Band bottom of a tetragonal array of antidots with space group P4/nmm

A particle in the infinite continuum has H = −∇²/(4π²) + V. The cell is spanned by perpendicular vectors of lengths 1, 1 and 1.25. With centres in fractional coordinates, V = 2.5 in balls of radius 0.26 centred at (1/4, 1/4, 0.05) and (3/4, 3/4, 0.95); and V = 0 elsewhere. Bound its least energy E₀.

Bounds are rounded outwards (lower ones down, upper ones up), and each term in a sum's upper bound is rounded up. Percentage widths come from the printed numbers.

The balls fill f = 2×(4π/3)×0.26³/1.25 ≈ 0.117795 of the cell. So ⟨V⟩ ≈ 0.29449, its variance is σ² ≈ 0.6495, and 0 ≤ E₀ ≤ 0.295. Wave vectors are listed in the reciprocal basis, so exp(2πi G·r) is periodic for integers G = (h, j, l), and |G|² = h² + j² + 0.64l². The ground state is periodic, and every wave but the constant has kinetic energy t = |G|² ≥ 0.64. Temple's bound is ⟨V⟩ − σ²/(0.64 − ⟨V⟩) ≥ −1.59, no better than min V. Capping all those t at 0.64 lowers H to 0.64 + V minus 0.64 times the projector on the constant. So E is a lower bound if 0.64 + V − E is positive, with harmonic mean at least 0.64. At E = 0.061 that mean is 1/(0.117795/3.079 + 0.882205/0.579) ≈ 0.6402.

The Fourier coefficients are V(G) = V f F S, where F = 3(sin x − x cos x)/x³ at x = 2π|G| × radius, and S is the mean of exp(−2πi G·r) over the centres. Let w sum |V(G)|² over a set of equivalent G, so that by Parseval the w total σ². Among the first shells, it vanishes for (1, 0, 0). Off the constant, H ≥ t, so by the Schur complement any E below 0.64 with Σ w/(t − E) ≤ ⟨V⟩ − E is a lower bound. Try E = −0.049, with F and w calculated from unrounded values:

G | count | t | x | F | S | w | w/(t + 0.049) ≤
(0, 0, 1) | 2 | 0.64 | 1.31 | 0.839 | 0.951 | 0.11051 | 0.1604
(1, 0, 1) | 8 | 1.64 | 2.09 | 0.625 | −0.309 | 0.02592 | 0.0154
(1, 1, 0) | 4 | 2 | 2.31 | 0.559 | −1 | 0.10821 | 0.0529
(0, 0, 2) | 2 | 2.56 | 2.61 | 0.464 | 0.809 | 0.02444 | 0.0094
(1, 1, 1) | 8 | 2.64 | 2.65 | 0.451 | −0.951 | 0.12784 | 0.0476
(1, 0, 2) | 8 | 3.56 | 3.08 | 0.321 | −0.588 | 0.02474 | 0.0069
(2, 0, 0) | 4 | 4 | 3.27 | 0.268 | −1 | 0.02492 | 0.0062

The remaining 0.2029, or 31% of σ², has t ≥ 4.56 and adds at most 0.0441. The total, 0.3429, is under ⟨V⟩ − E ≥ 0.3434, so E₀ ≥ −0.049, which is worse than 0.061, and even than min V.

Now keep all waves below t = Λ, and write [g] for a function's matrix in them. Schur's bound subtracts ([V²] − [V]²)/(Λ − E) from [V]. Capping the kinetic energy at Λ replaces [V] by [1/(Λ + V − E)]⁻¹ − Λ + E, since a positive g is at least [1/g]⁻¹. Either way, E is a lower bound if t plus that matrix has no eigenvalue below E.

waves | Λ | Ritz (upper) | Schur | capped | width/(⟨V⟩ − E₀) | time
1 | 0.640 | 0.30 | −0.36 | 0.06 | 148% | 3 ms
19 | 2.56 | 0.148 | 0.091 | 0.116 | 20% | 4 ms
41 | 4.56 | 0.136 | 0.120 | 0.124 | 7.4% | 5 ms
139 | 9.64 | 0.1340 | 0.1278 | 0.1288 | 3.2% | 26 ms
399 | 18.2 | 0.1323 | 0.1304 | 0.1305 | 1.1% | 0.2 s
1011 | 33.4 | 0.13200 | 0.13124 | 0.13126 | 0.46% | 2.4 s

So 0.13126 ≤ E₀ ≤ 0.13200. The table's percentages take ⟨V⟩ − E₀ as 0.16249. From 139 waves on, the width falls about as Λ^−1.6. The Ritz state has kinetic energy 0.075, and 2.3% of its weight in the balls, which fill 12%.

Second-order perturbation theory has Σw/t ≈ 0.17267 + 0.01580 + 0.05411 + 0.00955 + 0.04842 + 0.00695 + 0.00623, plus at most 0.0445. Its energy, in [−0.064, −0.019], is provably too low.

At other strengths:

V scaled by | ⟨V⟩ | capped, one wave | E₀ from 399 waves
−1 | −0.294 | −1.957 | [−0.916, −0.902]
0.25 | 0.074 | 0.038 | [0.0567, 0.0570]
1 | 0.294 | 0.061 | [0.1305, 0.1323]
4 | 1.178 | 0.071 | [0.1926, 0.2000]